Relaxation rate of a birth–death process with stimulated and spontaneous emission

A count n = 0, 1, 2, … rises by one at rate b(n) = 2(n + 1) (stimulated and spontaneous emission) and falls by one at rate d(n) = 0.5 min(n, 3) + 4 max(n − 3, 0) (service + impatience). Bound the generator's gap Δ, with no cut-off on n.

Bounds are rounded outwards (lower ones down, upper ones up), and the constant B in Hardy's inequality is rounded up. Percentages come from the printed bounds.

For any observable f, the differences f(n+1) − f(n) decay under a tridiagonal matrix whose row n is −d(n), a(n) = b(n) + d(n+1), −b(n+1). Constants drop out, so its lowest level is Δ. A positive trial vector with successive ratios v(n) gives Chen's Barta-type bound Δ ≥ inf κ(n), κ = a(n) − d(n)/v(n−1) − b(n+1)v(n).
With v = 1, κ = 2 for n ≥ 3, and runs −1.5, −1.5, −1.5, 2, 2, 2, …. Its least value is at n = 0, and gives no bound.

From π(n+1)/π(n) = b(n)/d(n+1), the equilibrium π runs 0.0017, 0.0068, 0.027, 0.109, 0.158, 0.166, 0.148, 0.118, 0.088, 0.062, 0.042, 0.028, 0.018, 0.011, 0.0068, 0.0041, 0.0025, …, with median 6. Hardy's inequality gives Δ ≥ 1/(4B), where B is the largest product of a tail's probability and the resistance Σ1/(πb) between it and the median. From the unrounded π, the largest on each side are 0.001697 × 339.9 for n ≤ 0 and 0.1776 × 1.643 for n ≥ 9. So Δ ≥ 1/(4 × 0.577) ≥ 0.433.

To force κ ≥ x, take p(n) = b(n+1)v(n) from the pivots p(n) = a(n) − x − b(n)d(n)/p(n−1):
n | b | d | a | p at x = 1.47, rounded down | at 1.48, up
0 | 2 | 0 | 2.5 | 1.03 | 1.02
1 | 4 | 0.5 | 5 | 1.588 | 1.56
2 | 6 | 1 | 7.5 | 2.251 | 2.174
3 | 8 | 1.5 | 13.5 | 6.699 | 6.501
4 | 10 | 5.5 | 19.5 | 9.819 | 9.56
5 | 12 | 9.5 | 25.5 | 12.41 | 12.1
6 | 14 | 13.5 | 31.5 | 14.8 | 14.41
7 | 16 | 17.5 | 37.5 | 17.11 | 16.59
8 | 18 | 21.5 | 43.5 | 19.41 | 18.7
9 | 20 | 25.5 | 49.5 | 21.75 | 20.75
10 | 22 | 29.5 | 55.5 | 24.19 | 22.75
11 | 24 | 33.5 | 61.5 | – | 24.68
12 | 26 | 37.5 | 67.5 | – | 26.52
13 | 28 | 41.5 | 73.5 | – | 28.21
14 | 30 | 45.5 | 79.5 | – | 29.64
15 | 32 | 49.5 | 85.5 | – | 30.58
16 | 34 | 53.5 | 91.5 | – | 30.54
17 | 36 | 57.5 | 97.5 | – | 28.25
18 | 38 | 61.5 | 103.5 | – | 19.3
19 | 40 | 65.5 | 109.5 | – | −27.73
As p(10) ≥ b(11), continue with v = 1. Then κ(11 + j) − 1.47 ≥ 0.53 ≥ 0, so Δ ≥ 1.47. The pivot −27.73 shows that a finite block has a level at or below 1.48, so Δ ≤ 1.48.

The same two tests, with x optimized:
pivots kept | tail v | Δ ≥ | Δ ≤ | width over the best upper bound | seconds
4 | 1 | 0.870 | 1.59 | 49% | 0.03
8 | 1 | 1.447 | 1.525 | 5.3% | 0.02
12 | 1 | 1.4744 | 1.498 | 1.6% | 0.02
17 | 1 | 1.47788 | 1.4817 | 0.26% | 0.02
21 | 1 | 1.47811 | 1.47875 | 0.043% | 0.02
25 | 1 | 1.47813 | 1.47823 | 0.0068% | 0.02
29 | 1 | 1.47813 | 1.47815 | 0.0014% | 0.03

So 1.47813 ≤ Δ ≤ 1.47815, a width of 0.0014% of the upper bound. Hardy reaches 29% of that bound. The test function n has ⟨b⟩/Var n ≈ 14.34/7.546, about 1.29 times that bound (uncertified).